A sum of squares for the transverse-field Ising model on a graph of six sites and seven bonds

Each site has a spin ½ with Pauli matrices X, Y, Z, and a string is a product of these. Enclose the lowest eigenvalue E₀ of
  (a) H = −Z₁Z₂ − Z₁Z₃ − Z₂Z₄ − Z₃Z₅ − Z₄Z₅ − Z₄Z₆ − Z₅Z₆ − X₁ − X₂ − X₃ − X₄ − X₅ − X₆
  (b) H = −3Z₁Z₂ − 3Z₁Z₃ − Z₂Z₄ − Z₃Z₅ − 3Z₄Z₅ − 3Z₄Z₆ − 3Z₅Z₆ − 5X₁ − 2X₂ − 2X₃ − 2X₄ − 2X₅ − 5X₆

Bounds are rounded outwards (lower ones down, upper ones up). Unless stated otherwise, percentages come from the rounded numbers as printed.

(a) Giving each term its own lowest eigenvalue, E₀ ≥ −13. The aim is to write the energy as a constant plus squares A†A, whose means cannot be negative. H is unchanged by the site permutation (2 3)(4 5). Average the ground state over the group that this generates, and write ≃ between operators that then have equal means. Then H ≃ −2Z₁Z₂ − 2Z₂Z₄ − Z₄Z₅ − 2Z₄Z₆ − X₁ − 2X₂ − 2X₄ − X₆. In A†A, two strings with real coefficients leave a cross term only if they commute, and a relative factor i reverses that. Take
  A₁ = 8 − 4Z₁Z₃ − 5X₁ − 3Z₁Z₅
    A₁² = 114 − 64Z₁Z₃ − 80X₁ − 48Z₁Z₅ + 24Z₃Z₅ ≃ 114 − 64Z₁Z₂ − 80X₁ − 48Z₁Z₄ + 24Z₂Z₄
  A₂ = 4 − 5X₅ − iZ₃Y₅ − 4iZ₄Y₅ − 2iZ₅Y₆ − Z₃Z₄
    A₂†A₂ = 63 − 40X₅ − 10Z₃Z₅ − 40Z₄Z₅ + 20Y₅Y₆ + 10Z₃Z₄X₅ ≃ 63 − 40X₄ − 10Z₂Z₄ − 40Z₄Z₅ + 20Y₄Y₆ + 10Z₂X₄Z₅
  A₃ = 8 − 3Z₁Z₃ − 5Z₃Z₅ − 5X₃ + iZ₄Y₅
    A₃†A₃ = 124 − 48Z₁Z₃ − 80Z₃Z₅ − 80X₃ + 30Z₁Z₅ − 10Z₃Z₄X₅ ≃ 124 − 48Z₁Z₂ − 80Z₂Z₄ − 80X₂ + 30Z₁Z₄ − 10Z₂X₄Z₅
  A₄ = 2Z₅ − 2Z₆ − iY₅ + iY₆
    A₄†A₄ = 10 − 8Z₅Z₆ − 4X₅ − 4X₆ − 2Y₅Y₆ ≃ 10 − 8Z₄Z₆ − 4X₄ − 4X₆ − 2Y₄Y₆
Let W = A₁² + 2A₂†A₂ + 2A₃†A₃ + 20A₄†A₄, and compare it with the energy term by term:
operator | coefficient in W | in 80H
Z₁Z₂ | −64 + 2·(−48) = −160 | −160
Z₂Z₄ | 24 + 2·(−10) + 2·(−80) = −156 | −160
Z₄Z₅ | 2·(−40) = −80 | −80
Z₄Z₆ | 20·(−8) = −160 | −160
X₁ | −80 | −80
X₂ | 2·(−80) = −160 | −160
X₄ | 2·(−40) + 20·(−4) = −160 | −160
X₆ | 20·(−4) = −80 | −80
Z₁Z₄ | −48 + 2·30 = 12 | 0
Y₄Y₆ | 2·20 + 20·(−2) = 0 | 0
Z₂X₄Z₅ | 2·10 + 2·(−10) = 0 | 0
1 | 114 + 2·63 + 2·124 + 20·10 = 688 | 0
So 80H ≃ W − 688 − 4Z₂Z₄ − 12Z₁Z₄. As ⟨W⟩ ≥ 0 and no string's mean exceeds 1 in size, E₀ ≥ (−688 − 4 − 12)/80 = −44/5 = −8.8.

For an upper bound, take these blocks side by side (unnormalized, with Z = 1 on ↑):
  7|↑↑⟩ + 2|↑↓⟩ + 2|↓↑⟩ + |↓↓⟩ on sites 1 and 3, with ⟨X₁⟩ = ⟨X₃⟩ = 16/29, ⟨Z₁⟩ = ⟨Z₃⟩ = 24/29, ⟨Z₁Z₃⟩ = 21/29
  4|↑⟩ + |↓⟩ on site 2, with ⟨X₂⟩ = 8/17, ⟨Z₂⟩ = 15/17
  6|↑↑⟩ + |↑↓⟩ + |↓↑⟩ on sites 4 and 5, with ⟨X₄⟩ = ⟨X₅⟩ = 6/19, ⟨Z₄⟩ = ⟨Z₅⟩ = 18/19, ⟨Z₄Z₅⟩ = 17/19
  4|↑⟩ + |↓⟩ on site 6, with ⟨X₆⟩ = 8/17, ⟨Z₆⟩ = 15/17
A term's mean is the product of its parts' means in the blocks. This gives ⟨H⟩ = −(24/29)·(15/17) − 21/29 − (15/17)·(18/19) − (24/29)·(18/19) − 17/19 − (18/19)·(15/17) − (18/19)·(15/17) − 16/29 − 8/17 − 16/29 − 6/19 − 6/19 − 8/17 ≤ −8.3170.

Hence −8.8 ≤ E₀ ≤ −8.3170, a gap of 5.8% of the trial energy's depth below the spectrum's mean (at 0). Numerically (uncertified) E₀ ≈ −8.4448, so the lower bound has 74% of the slack. Of the unrounded lower bound's slack in the ground state, in shares rounded to add up, the squares in turn hold 21%, 32%, 23%, 8%, and the leftover terms 16%.

(b) Term by term, E₀ ≥ −35. Average as before. Then H ≃ −6Z₁Z₂ − 2Z₂Z₄ − 3Z₄Z₅ − 6Z₄Z₆ − 5X₁ − 4X₂ − 4X₄ − 5X₆. Take
  A₁ = 8 − 3Z₁Z₃ − 3Z₃Z₅ − 6X₃ − Z₂Z₃ − Z₃Z₄
    A₁² = 120 − 48Z₁Z₃ − 48Z₃Z₅ − 96X₃ − 16Z₂Z₃ − 16Z₃Z₄ + 18Z₁Z₅ + 6Z₁Z₂ + 6Z₁Z₄ + 6Z₂Z₅ + 6Z₄Z₅ + 2Z₂Z₄ ≃ 120 − 42Z₁Z₂ − 46Z₂Z₄ − 96X₂ − 16Z₂Z₃ − 10Z₂Z₅ + 24Z₁Z₄ + 6Z₄Z₅
  A₂ = 10 − Z₂Z₄ − 6Z₄Z₅ − 6X₄ − 5iZ₄Y₆ + 3iZ₅Y₆
    A₂†A₂ = 207 − 20Z₂Z₄ − 150Z₄Z₅ − 120X₄ + 12Z₂Z₅ + 60Y₄Y₆
  A₃ = 6 − 2Z₁Z₂ − 2Z₁Z₃ − 5X₁ − Z₁Z₄
    A₃² = 70 − 24Z₁Z₂ − 24Z₁Z₃ − 60X₁ − 12Z₁Z₄ + 8Z₂Z₃ + 4Z₂Z₄ + 4Z₃Z₄ ≃ 70 − 48Z₁Z₂ − 60X₁ − 12Z₁Z₄ + 8Z₂Z₃ + 4Z₂Z₄ + 4Z₂Z₅
  A₄ = 6Z₅ − 8Z₆ − 2iY₅ + 5iY₆
    A₄†A₄ = 129 − 96Z₅Z₆ − 24X₅ − 80X₆ − 20Y₅Y₆ ≃ 129 − 96Z₄Z₆ − 24X₄ − 80X₆ − 20Y₄Y₆
Let W = 2A₁² + A₂†A₂ + 4A₃² + 3A₄†A₄:
operator | in W | in 48H
Z₁Z₂ | 2·(−42) + 4·(−48) = −276 | −288
Z₂Z₄ | 2·(−46) − 20 + 4·4 = −96 | −96
Z₄Z₅ | 2·6 − 150 = −138 | −144
Z₄Z₆ | 3·(−96) = −288 | −288
X₁ | 4·(−60) = −240 | −240
X₂ | 2·(−96) = −192 | −192
X₄ | −120 + 3·(−24) = −192 | −192
X₆ | 3·(−80) = −240 | −240
Z₂Z₃ | 2·(−16) + 4·8 = 0 | 0
Z₂Z₅ | 2·(−10) + 12 + 4·4 = 8 | 0
Z₁Z₄ | 2·24 + 4·(−12) = 0 | 0
Y₄Y₆ | 60 + 3·(−20) = 0 | 0
1 | 2·120 + 207 + 4·70 + 3·129 = 1114 | 0
So 48H ≃ W − 1114 − 12Z₁Z₂ − 6Z₄Z₅ − 8Z₂Z₅. Thus E₀ ≥ (−1114 − 12 − 6 − 8)/48 = −95/4 = −23.75.

For an upper bound, take these blocks side by side:
  7|↑↑↑⟩ + 2|↑↑↓⟩ + 2|↑↓↑⟩ + |↑↓↓⟩ + 3|↓↑↑⟩ + 2|↓↑↓⟩ + 2|↓↓↑⟩ + 2|↓↓↓⟩ on sites 1, 2 and 3, with ⟨X₁⟩ = 62/79, ⟨X₂⟩ = ⟨X₃⟩ = 52/79, ⟨Z₂⟩ = ⟨Z₃⟩ = 53/79, ⟨Z₁Z₂⟩ = ⟨Z₁Z₃⟩ = 43/79
  7|↑↑↑⟩ + 3|↑↑↓⟩ + |↑↓↑⟩ + |↑↓↓⟩ + |↓↑↑⟩ + |↓↑↓⟩ + |↓↓↑⟩ + |↓↓↓⟩ on sites 4, 5 and 6, with ⟨X₄⟩ = ⟨X₅⟩ = 3/8, ⟨Z₄⟩ = ⟨Z₅⟩ = ⟨Z₄Z₅⟩ = 7/8, ⟨X₆⟩ = 3/4, ⟨Z₄Z₆⟩ = ⟨Z₅Z₆⟩ = 5/8
This gives ⟨H⟩ = −3·(43/79) − 3·(43/79) − (53/79)·(7/8) − (53/79)·(7/8) − 3·(7/8) − 3·(5/8) − 3·(5/8) − 5·(62/79) − 2·(52/79) − 2·(52/79) − 2·(3/8) − 2·(3/8) − 5·(3/4) ≤ −22.6218.

Hence −23.75 ≤ E₀ ≤ −22.6218, a gap of 5.0% of the trial energy's depth below the spectrum's mean (at 0). Numerically E₀ ≈ −23.0716, so the lower bound has 60% of the slack. The squares hold 23%, 28%, 13%, 4%, and the leftover terms 32%.